Kambe's coupling scheme for a Heisenberg magnet on a graph of six sites and twelve bonds

Site i has spin sᵢ and spin vector Sᵢ (ħ = 1). Find the lowest eigenvalue E₀, and the fields h at which the magnetization jumps when −hΣᵢ Sᵢᶻ is added, for
  (a) H = 2S₁·S₂ + 2S₁·S₄ + 2S₁·S₅ + 2S₁·S₆ + 2S₂·S₄ + 2S₂·S₅ + 2S₂·S₆ + 2S₃·S₄ + 2S₃·S₅ + 2S₃·S₆ + 3S₄·S₆ + 3S₅·S₆, with all spins 1/2
  (b) H = S₁·S₂ + S₁·S₄ + S₁·S₅ + S₁·S₆ + S₂·S₄ + S₂·S₅ + S₂·S₆ + S₃·S₄ + S₃·S₅ + S₃·S₆ + 2S₄·S₆ + 2S₅·S₆, with all spins 1/2
  (c) H = 2S₁·S₂ + 3S₁·S₄ + 3S₁·S₅ + 3S₁·S₆ + 3S₂·S₄ + 3S₂·S₅ + 3S₂·S₆ + 3S₃·S₄ + 3S₃·S₅ + 3S₃·S₆ + 5S₄·S₆ + 5S₅·S₆, with all spins 1

(a) Let A = S₁ + S₂, B = A + S₃, C = S₄ + S₅, D = C + S₆, S = B + D. Then
  H = 2S₁·S₂ + 3C·S₆ + 2B·D = A² − B² − (3/2)C² + (1/2)D² + S² − 21/8.
These squares commute, a group of spin p has the square p(p + 1), and only the triangle rule ties their spins. For each spin of each group, keep the least sum of the terms within it, with the spins of its two parts that reach it:
  For A, spin 0 gives 0; 1 gives 2
  For B, spin 1/2 from (0, 1/2) gives −3/4; 3/2 from (1, 1/2) gives 2 − 15/4 = −7/4
  For C, spin 0 gives 0; 1 gives −3
  For D, spin 1/2 from (1, 1/2) gives −3 + 3/8 = −21/8; 3/2 from (1, 1/2) gives −3 + 15/8 = −9/8
  For S, spin 0 from (1/2, 1/2) gives −3/4 − 21/8 = −27/8; 1 from (3/2, 1/2) gives −7/4 − 21/8 + 2 = −19/8; 2 from (3/2, 1/2) gives −7/4 − 21/8 + 6 = 13/8; 3 from (3/2, 3/2) gives −7/4 − 9/8 + 12 = 73/8

So E₀ = −27/8 − 21/8 = −6, at total spin 0. Minimizing each square separately would give −9, 50% too low. The slopes of the lower convex hull of the last line are the fields: the magnetization jumps to 1 at h = 1, to 2 at h = 4 and to 3 at h = 15/2.

(b) With the same groups,
  H = S₁·S₂ + 2C·S₆ + B·D = (1/2)A² − (1/2)B² − C² + (1/2)D² + (1/2)S² − 3/2.
The least partial sums are
  For A, spin 0 gives 0; 1 gives 1
  For B, spin 1/2 from (0, 1/2) gives −3/8; 3/2 from (1, 1/2) gives 1 − 15/8 = −7/8
  For C, spin 0 gives 0; 1 gives −2
  For D, spin 1/2 from (1, 1/2) gives −2 + 3/8 = −13/8; 3/2 from (1, 1/2) gives −2 + 15/8 = −1/8
  For S, spin 0 from (1/2, 1/2) gives −3/8 − 13/8 = −2; 1 from (3/2, 1/2) gives −7/8 − 13/8 + 1 = −3/2; 2 from (3/2, 1/2) gives −7/8 − 13/8 + 3 = 1/2; 3 from (3/2, 3/2) gives −7/8 − 1/8 + 6 = 5

So E₀ = −2 − 3/2 = −7/2, at total spin 0. Minimizing each square separately would give −5, 43% too low. The magnetization jumps to 1 at h = 1/2, to 2 at h = 2 and to 3 at h = 9/2.

(c) With the same groups,
  H = 2S₁·S₂ + 5C·S₆ + 3B·D = A² − (3/2)B² − (5/2)C² + D² + (3/2)S² − 9.
The least partial sums are
  For A, spin 0 gives 0; 1 gives 2; 2 gives 6
  For B, spin 0 from (1, 1) gives 2; 1 from (0, 1) gives −3; 2 from (1, 1) gives 2 − 9 = −7; 3 from (2, 1) gives 6 − 18 = −12
  For C, spin 0 gives 0; 1 gives −5; 2 gives −15
  For D, spin 0 from (1, 1) gives −5; 1 from (2, 1) gives −15 + 2 = −13; 2 from (2, 1) gives −15 + 6 = −9; 3 from (2, 1) gives −15 + 12 = −3
  For S, spin 0 from (1, 1) gives −3 − 13 = −16; 1 from (3, 2) gives −12 − 9 + 3 = −18; 2 from (3, 1) gives −12 − 13 + 9 = −16; 3 from (3, 1) gives −12 − 13 + 18 = −7; 4 from (3, 1) gives −12 − 13 + 30 = 5; 5 from (3, 2) gives −12 − 9 + 45 = 24; 6 from (3, 3) gives −12 − 3 + 63 = 48

So E₀ = −18 − 9 = −27, at total spin 1. Minimizing each square separately would give −42, 56% too low. The magnetization jumps to 2 at h = 2, to 3 at h = 9, to 4 at h = 12, to 5 at h = 19 and to 6 at h = 24.